Ground-state bootstrap of a soft mode with two components

On the whole of ℝ², with ħ = 1, H = ½(p_x² + p_y²) + V and
  V = −3(x² + y²) + 0.5(x² + y²)² + 0.5x²y² + 0.1(x² + y²)³.
Bound the ground energy E₀ on both sides.

Bounds, including derived ones, are rounded outwards (lower ones down, upper ones up). Widths, growth factors and percentages come from the printed numbers, and keep two significant digits.

Expanded, V = 0.1x⁶ + 0.3x⁴y² + 0.3x²y⁴ + 0.1y⁶ + 0.5x⁴ + 1.5x²y² + 0.5y⁴ − 3x² − 3y². The ground state is invariant under y → −y, x → −x and (x, y) → (y, x). The partial derivatives of V are
  V_x = 0.6x⁵ + 1.2x³y² + 0.6xy⁴ + 2x³ + 3xy² − 6x
  V_y = 0.6x⁴y + 1.2x²y³ + 0.6y⁵ + 3x²y + 2y³ − 6y
Stationarity, ⟨[H, O]⟩ = 0, gives
  O = xp_x: ⟨p_x²⟩ = 0.6⟨x⁶⟩ + 1.2⟨x⁴y²⟩ + 0.6⟨x²y⁴⟩ + 2⟨x⁴⟩ + 3⟨x²y²⟩ − 6⟨x²⟩
So E₀ = ⟨ε⟩, with ε = 0.4x⁶ + 1.2x⁴y² + 1.2x²y⁴ + 0.4y⁶ + 1.5x⁴ + 4.5x²y² + 1.5y⁴ − 6x² − 6y².

Every state has ⟨O†O⟩ ≥ 0, and the ground state also has ⟨O†[H, O]⟩ ≥ 0, as O cannot lower its energy. For O = ∂_x + W, with a polynomial W, these are ⟨P⟩ ≥ 0 and ⟨N⟩ ≥ 0, where
  P = xV_x + W² − W_x, N = ½V_xx − 2WV_x + 0.5|∇W|², and likewise in the other variables.

From below:
  O = ∂_x − 0.1x + 0.37x³ + 0.52xy²: P₁ = 0.7369x⁶ + 1.5848x⁴y² + 0.8704x²y⁴ + 1.926x⁴ + 2.896x²y² − 7.1x² − 0.52y² + 0.1
  O = ∂_y − 0.1y + 0.52x²y + 0.37y³: P₂ = 0.8704x⁴y² + 1.5848x²y⁴ + 0.7369y⁶ + 2.896x²y² + 1.926y⁴ − 0.52x² − 7.1y² + 0.1
  ε − 0.5P₁ − 0.5P₂ = 0.03155x⁶ − 0.0276x⁴y² − 0.0276x²y⁴ + 0.03155y⁶ + 0.537x⁴ + 1.604x²y² + 0.537y⁴ − 2.19x² − 2.19y² − 0.1
This equals −2.15 + Σ vᵀGv, where the positive pivots of G's Gaussian elimination show that it is a sum of squares:
  v = (y², x², 1), G = [0.657, 0.656, −1.155; 0.656, 0.657, −1.155; −1.155, −1.155, 2.05], pivots ≈ 0.66, 0.0020, 0.018
  v = (xy², x³, x), G = [0.0484, −0.0383, 0.073; −0.0383, 0.03155, −0.06; 0.073, −0.06, 0.12], pivots ≈ 0.048, 0.0012, 0.0059
  v = (y³, x²y, y), G = [0.03155, −0.038, −0.06; −0.038, 0.049, 0.073; −0.06, 0.073, 0.12], pivots ≈ 0.032, 0.0032, 0.0057
Hence E₀ ≥ −2.15.

From above:
  O = ∂_x + 1.9x: N₃ = −2.28x⁶ − 4.56x⁴y² − 2.28x²y⁴ − 6.1x⁴ − 9.6x²y² + 0.3y⁴ + 25.8x² + 1.5y² − 1.195
  O = ∂_y + 1.9y: N₄ = −2.28x⁴y² − 4.56x²y⁴ − 2.28y⁶ + 0.3x⁴ − 9.6x²y² − 6.1y⁴ + 1.5x² + 25.8y² − 1.195
  −ε − 0.2N₃ − 0.2N₄ = 0.056x⁶ + 0.168x⁴y² + 0.168x²y⁴ + 0.056y⁶ − 0.34x⁴ − 0.66x²y² − 0.34y⁴ + 0.54x² + 0.54y² + 0.478
This equals 0.478 + Σ vᵀGv:
  v = (xy², x³, x), G = [0.07, 0.0495, −0.16; 0.0495, 0.056, −0.17; −0.16, −0.17, 0.54], pivots ≈ 0.070, 0.021, 0.020
  v = (y³, x²y, y), G = [0.056, 0.049, −0.17; 0.049, 0.069, −0.17; −0.17, −0.17, 0.54], pivots ≈ 0.056, 0.026, 0.0066
Hence E₀ ≤ −0.478.

Give weight 1 to x and y and weight 3 to each momentum. Both conditions, for all O up to a total weight, and stationarity, for products of two such O, form a semidefinite program in the moments. Its least and greatest ⟨H⟩ bound E₀, and its duals are checked exactly. The width between the bounds is relative to the zero-point energy, E₀ − min V ≈ 1.87.

constraints | free moments | lower | upper | width | seconds
⟨V⟩ with position moments only | 5 | −3.2092 | none | — | 0.02
weight 3, without ⟨O†[H, O]⟩ ≥ 0 | 5 | −2.12 | none | — | 0.03
weight 3 (12 operators) | 7 | −2.12 | −0.54 | 0.84 | 0.06
weight 4 (21 operators) | 12 | −1.419 | −0.78 | 0.34 | 0.1
weight 5 (33 operators) | 18 | −1.355 | −1.10 | 0.14 | 0.1
weight 6 (51 operators) | 24 | −1.343432 | −1.248 | 0.051 | 0.3
weight 7 (75 operators) | 33 | −1.3433755 | −1.343362 | 7.2×10⁻⁶ | 0.5
weight 8 (105 operators) | 42 | −1.34337411 | −1.34337407 | 2.1×10⁻⁸ | 1

Trial states give E₀ ≤ −1.14 (Hartree product) and E₀ ≤ −1.34337405 (44 oscillator states a variable). The bootstrap's upper bound passes the first at weight 6.

With constraints left out at weight 7, each bound's distance from the opposite end of the best interval, [−1.34337411, −1.34337407], grows by the factor in brackets:

restriction | lower | upper
no product of two momenta | −1.343390 (×11) | −1.18 (×13000)
no O above weight 3 mixes variables | −1.372 (×20000) | −0.96 (×32000)
⟨O†O⟩ only without momenta | −1.3445 (×790) | −1.3380 (×440)
⟨O†[H, O]⟩ ≥ 0 only to weight 6, stationarity kept | −1.343385 (×7.6) | −1.34267 (×58)
⟨O†O⟩ only to weight 6 | −1.343386 (×8.3) | −1.3417 (×140)

The same constraints bound other means. The further columns are uncertified.

mean of | certified at weight 7 | a loose optimum at weight 3, without ⟨O†[H, O]⟩ ≥ 0 | Hartree product state
x² | [0.69040, 0.69042] | 0.89 | 0.60
x²y² | [0.30905, 0.30906] | 0 within 10⁻⁴ | 0.36
x⁴ | [1.02113, 1.02115] | 1.57 | 0.76
p_x² | [0.69251, 0.69253] | 0.68 | 0.62

O = x − 0.11x³ − 0.14xy² has zero mean, ⟨O[H, O]⟩ ≤ 0.2676 and ⟨O²⟩ ≥ 0.4218, so E₁ − E₀ ≤ 0.635 (diagonalization gives 0.616). A Gaussian with variances 0.46 and 0.46 gives E₀ ≤ −0.797, above the best upper bound by 29% of the zero-point energy. The harmonic approximation min V + ½Σω, with min V ≈ −3.209 and ω ≈ 1.38, 4.05, gives −0.494, which is provably too high.